30 spins with all-to-all anisotropic exchange: bounds from sums of squares

30 spins ½ in a fully symmetric state have antiferromagnetic couplings along x and antiferromagnetic ones along y, in a field (0, 0, 50). On the 31 states of S = 15, with [S_x, S_y] = iS_z,
H = S_x² + 2 S_y² − 50 S_z.
Bound the lowest eigenvalue E.

Bounds are rounded outwards (lower ones down, upper ones up). Gaps and percentages come from the printed numbers, unless stated otherwise.

A coherent state along the unit vector n has ⟨S_x²⟩ = 217.5 n_x² + 7.5, so ⟨H⟩ = 217.5 n_x² + 435 n_y² − 750 n_z + 22.5. At n = (0, 0, 1), E ≤ −727.500. At the unrounded minimum the curvatures of ⟨H⟩/S are 79.00 and 108.0, so harmonic fluctuations would lower its −727.5000 by (√108.0 − √79.00)²/4, to −728.0656 (uncertified). With m the projection on the unrounded best n, the states m = 14 and 13 lie 93.5 and 184 above m = 15, and |⟨15|H|13⟩| ≈ 10.4. Mixing m ≥ 13 gives E ≤ −728.0891 and m ≥ 11 gives E ≤ −728.0942.

Berezin–Lieb. H is an integral over coherent-state projectors, which resolve the identity, of a function found by S_x → 16 n_x and S_x² → 16·16.5 n_x² − 8. So E is at least that function's minimum on the sphere. The function is 264 n_x² + 528 n_y² − 800 n_z − 24. Adding 401.28 (n² − 1) and completing squares, E ≥ −24 − 401.28 − 400²/401.28 ≥ −824.005.

Real squares. Adding 1.61 times the Casimir S_x² + S_y² + S_z² = 240 gives H + 386.4 = 2.61 S_x² + 3.61 S_y² + 1.61 S_z² − 50 S_z. Completing each square, E ≥ −386.4 − 25²/1.61 ≥ −774.599. Equality would need the sharp values S_x = 0, S_y = 0 and S_z ≈ 15.5, against ΔS_x ΔS_y ≥ |⟨S_z⟩|/2 ≈ 7.75.

Complex squares are positive too, and bring in the commutators:
A = 2.5665 S_x + 3.0254 iS_y, A†A = 6.58692225 S_x² + 9.15304516 S_y² − 7.7646891 S_z,
B = 1.5665 S_z − 23.4873, B†B = 2.45392225 S_z² − 73.5857109 S_z + 551.65326129.
With 1.5665 times the Casimir,
H + 375.96 = 2.5665 S_x² + 3.5665 S_y² + 1.5665 S_z² − 50 S_z = A†A/2.5665 + B†B/1.5665 + r S_y² − 23.4873²/1.5665,
where r = 3.5665 − 3.0254²/2.5665 ≈ 0.00015 > 0. So E ≥ −375.96 − 23.4873²/1.5665 ≥ −728.117.

Diagonalization gives E ≤ −728.094283, which is about 0.594 below the best coherent state's −727.5000. Gaps are shares of that 0.594. The ground state's unrounded moments give ⟨A†A/2.5665⟩ ≈ 0.00076, ⟨B†B/1.5665⟩ ≈ 0.021 and ⟨r S_y²⟩ ≈ 0.00094. The harmonic estimate is too high by 4.8%. The best sums of squares of polynomials of degree d in the spin give these bounds, beside the (uncertified) moments of their dual solutions. Each row has its own certificate, which isn't printed, so d = 1 can beat the rounded squares above.
d | operators | E ≥ | gap | ⟨S_x²⟩ | ⟨S_y²⟩ | ⟨S_z²⟩ | ⟨S_z⟩ | time
1 | 4 | −728.115633 | 3.6% | 8.84 | 6.36 | 224.80 | 14.99 | 20 ms
2 | 9 | −728.094284 | 0.00017% | 8.79 | 6.40 | 224.82 | 14.99 | 60 ms
exact | – | −728.094284 | – | 8.79 | 6.40 | 224.82 | 14.99 | –

For other spins, with the linear terms multiplied by S/15, the energy, that scale and each method's gap are below. The row S = 15 uses the figures above, and the others unrounded ones.
S | E ≤ | scale | Berezin–Lieb | real squares | d = 1 | d = 2
7/2 | −35.720 | 0.137 | 17138% | 7706% | 16% | ≤0.01%
15/2 | −176.546 | 0.296 | 16437% | 7783% | 7.2% | ≤0.01%
15 | −728.094 | 0.594 | 16147% | 7829% | 3.6% | 0.00017%
30 | −2956.190 | 1.19 | 15991% | 7848% | 1.8% | ≤0.01%
60 | −11912.381 | 2.38 | 15917% | 7860% | 0.89% | ≤0.01%